Local energies for the spin-1/2 XXZ model on a strip of five triangles

The bonds ⟨ij⟩ are 1–2, 1–3, 2–3, 2–4, 3–4, 3–5, 4–5, 4–6, 5–6, 5–7, 6–7. H = Σ J [Δ SᵢᶻSⱼᶻ − SᵢˣSⱼˣ − SᵢʸSⱼʸ], in the sector whose total Sᶻ is N below its maximum. Enclose the lowest eigenvalue E₀ for
  (a) N = 2; J = 4; Δ = 1
  (b) N = 2; J = 4; Δ = 3

Bounds are rounded outwards (lower ones down, upper ones up). Percentages come from the rounded numbers as printed.

(a) No off-diagonal element is positive, so by Perron–Frobenius some ground state is nonnegative and has every symmetry. Up to the site permutation (1 7)(2 6)(3 5), the amplitudes (with their weights) are ψ₁ on ↓↓↑↑↑↑↑ (2), ψ₂ on ↓↑↓↑↑↑↑ (2), ψ₃ on ↓↑↑↓↑↑↑ (2), ψ₄ on ↓↑↑↑↓↑↑ (2), ψ₅ on ↓↑↑↑↑↓↑ (2), ψ₆ on ↓↑↑↑↑↑↓ (1), ψ₇ on ↑↓↓↑↑↑↑ (2), ψ₈ on ↑↓↑↓↑↑↑ (2), ψ₉ on ↑↓↑↑↓↑↑ (2), ψ₁₀ on ↑↓↑↑↑↓↑ (1), ψ₁₁ on ↑↑↓↓↑↑↑ (2), ψ₁₂ on ↑↑↓↑↓↑↑ (1). The weight w counts the configurations that share an amplitude. H is symmetric for the squared norm Σ wψ², and ⟨H⟩ = Σ wψ(Hψ)/Σ wψ². On the amplitudes, H acts as
  (Hψ)₁ = 5ψ₁ − 2ψ₂ − 2ψ₃ − 2ψ₇
  (Hψ)₂ = −2ψ₁ + 3ψ₂ − 2ψ₃ − 2ψ₄ − 2ψ₇
  (Hψ)₃ = −2ψ₁ − 2ψ₂ − ψ₃ − 2ψ₄ − 2ψ₅ − 2ψ₈ − 2ψ₁₁
  (Hψ)₄ = −2ψ₂ − 2ψ₃ − ψ₄ − 2ψ₅ − 2ψ₆ − 2ψ₉ − 2ψ₁₂
  (Hψ)₅ = −2ψ₃ − 2ψ₄ + ψ₅ − 2ψ₆ − 2ψ₉ − 2ψ₁₀
  (Hψ)₆ = −4ψ₄ − 4ψ₅ + 3ψ₆
  (Hψ)₇ = −2ψ₁ − 2ψ₂ + ψ₇ − 2ψ₈ − 2ψ₉ − 2ψ₁₁
  (Hψ)₈ = −2ψ₃ − 2ψ₇ + ψ₈ − 2ψ₉ − 2ψ₁₀ − 2ψ₁₁
  (Hψ)₉ = −2ψ₄ − 2ψ₅ − 2ψ₇ − 2ψ₈ − 3ψ₉ − 2ψ₁₀ − 2ψ₁₁ − 2ψ₁₂
  (Hψ)₁₀ = −4ψ₅ − 4ψ₈ − 4ψ₉ − ψ₁₀
  (Hψ)₁₁ = −2ψ₃ − 2ψ₇ − 2ψ₈ − 2ψ₉ − 3ψ₁₁ − 2ψ₁₂
  (Hψ)₁₂ = −4ψ₄ − 4ψ₉ − 4ψ₁₁ − ψ₁₂
The row sums are −1, −5, −13, −13, −9, −5, −9, −9, −17, −13, −13, −13, so E₀ ≥ −17 (Gershgorin).

For any positive ψ, the lowest level is a weighted average of the entry-by-entry ratios Hψ/ψ, as the overlap of ψ with that nonnegative ground state shows. So the least ratio is a lower bound (Barta), while ⟨H⟩ is an upper bound. ψ = (1, 1, 2, 3, 2, 2, 2, 2, 4, 3, 3, 4) gives Hψ = (−5, −13, −26, −33, −26, −14, −20, −26, −50, −35, −37, −44), with ratios of about −5, −13, −13, −11, −13, −7, −10, −13, −12.5, −11.67, −12.33, −11. The least gives E₀ ≥ −13, and ⟨H⟩ = (−10 − 26 − 104 − 198 − 104 − 28 − 80 − 104 − 400 − 105 − 222 − 176)/(2 + 2 + 8 + 18 + 8 + 4 + 8 + 8 + 32 + 9 + 18 + 16) = −1557/133 ≤ −11.7067.

ψ = (3, 4, 9, 11, 9, 6, 7, 9, 17, 13, 13, 15) gives Hψ = (−25, −48, −107, −131, −103, −62, −85, −109, −205, −153, −153, −179), with ratios of about −8.33, −12, −11.89, −11.91, −11.44, −10.33, −12.14, −12.11, −12.06, −11.77, −11.77, −11.93. The least gives E₀ ≥ −85/7 ≥ −12.1429, and ⟨H⟩ = (−150 − 384 − 1926 − 2882 − 1854 − 372 − 1190 − 1962 − 6970 − 1989 − 3978 − 2685)/(18 + 32 + 162 + 242 + 162 + 36 + 98 + 162 + 578 + 169 + 338 + 225) ≤ −11.8550.

Hence −12.1429 ≤ E₀ ≤ −11.8550, a gap of 3.3% of the trial energy's depth below the best unsymmetrized configuration (at −3). Numerically (uncertified) E₀ ≈ −11.8675, so the lower bound has 96% of the slack.

(b) Now
  (Hψ)₁ = 15ψ₁ − 2ψ₂ − 2ψ₃ − 2ψ₇
  (Hψ)₂ = −2ψ₁ + 9ψ₂ − 2ψ₃ − 2ψ₄ − 2ψ₇
  (Hψ)₃ = −2ψ₁ − 2ψ₂ − 3ψ₃ − 2ψ₄ − 2ψ₅ − 2ψ₈ − 2ψ₁₁
  (Hψ)₄ = −2ψ₂ − 2ψ₃ − 3ψ₄ − 2ψ₅ − 2ψ₆ − 2ψ₉ − 2ψ₁₂
  (Hψ)₅ = −2ψ₃ − 2ψ₄ + 3ψ₅ − 2ψ₆ − 2ψ₉ − 2ψ₁₀
  (Hψ)₆ = −4ψ₄ − 4ψ₅ + 9ψ₆
  (Hψ)₇ = −2ψ₁ − 2ψ₂ + 3ψ₇ − 2ψ₈ − 2ψ₉ − 2ψ₁₁
  (Hψ)₈ = −2ψ₃ − 2ψ₇ + 3ψ₈ − 2ψ₉ − 2ψ₁₀ − 2ψ₁₁
  (Hψ)₉ = −2ψ₄ − 2ψ₅ − 2ψ₇ − 2ψ₈ − 9ψ₉ − 2ψ₁₀ − 2ψ₁₁ − 2ψ₁₂
  (Hψ)₁₀ = −4ψ₅ − 4ψ₈ − 4ψ₉ − 3ψ₁₀
  (Hψ)₁₁ = −2ψ₃ − 2ψ₇ − 2ψ₈ − 2ψ₉ − 5ψ₁₁ − 2ψ₁₂
  (Hψ)₁₂ = −4ψ₄ − 4ψ₉ − 4ψ₁₁ − 3ψ₁₂
The row sums are 9, 1, −15, −15, −7, 1, −7, −7, −23, −15, −15, −15, so E₀ ≥ −23.

ψ = (1, 1, 2, 3, 2, 1, 2, 2, 6, 4, 3, 4) gives Hψ = (5, −7, −30, −41, −26, −11, −20, −28, −94, −52, −47, −60), with ratios of about 5, −7, −15, −13.67, −13, −11, −10, −14, −15.67, −13, −15.67, −15. The least gives E₀ ≥ −47/3 ≥ −15.6667, and ⟨H⟩ = (10 − 14 − 120 − 246 − 104 − 11 − 80 − 112 − 1128 − 208 − 282 − 240)/(2 + 2 + 8 + 18 + 8 + 1 + 8 + 8 + 72 + 16 + 18 + 16) = −845/59 ≤ −14.3220.

ψ = (1, 2, 5, 7, 5, 2, 4, 5, 17, 9, 9, 11) gives Hψ = (−7, −16, −73, −105, −65, −30, −56, −73, −253, −135, −129, −165), with ratios of about −7, −8, −14.6, −15, −13, −15, −14, −14.6, −14.88, −15, −14.33, −15. The least gives E₀ ≥ −15, and ⟨H⟩ = (−14 − 64 − 730 − 1470 − 650 − 60 − 448 − 730 − 8602 − 1215 − 2322 − 1815)/(2 + 8 + 50 + 98 + 50 + 4 + 32 + 50 + 578 + 81 + 162 + 121) = −1510/103 ≤ −14.6601.

Hence −15 ≤ E₀ ≤ −14.6601, a gap of 6.0% of the trial energy's depth below the best unsymmetrized configuration (at −9). Numerically E₀ ≈ −14.6912, so the lower bound has 91% of the slack.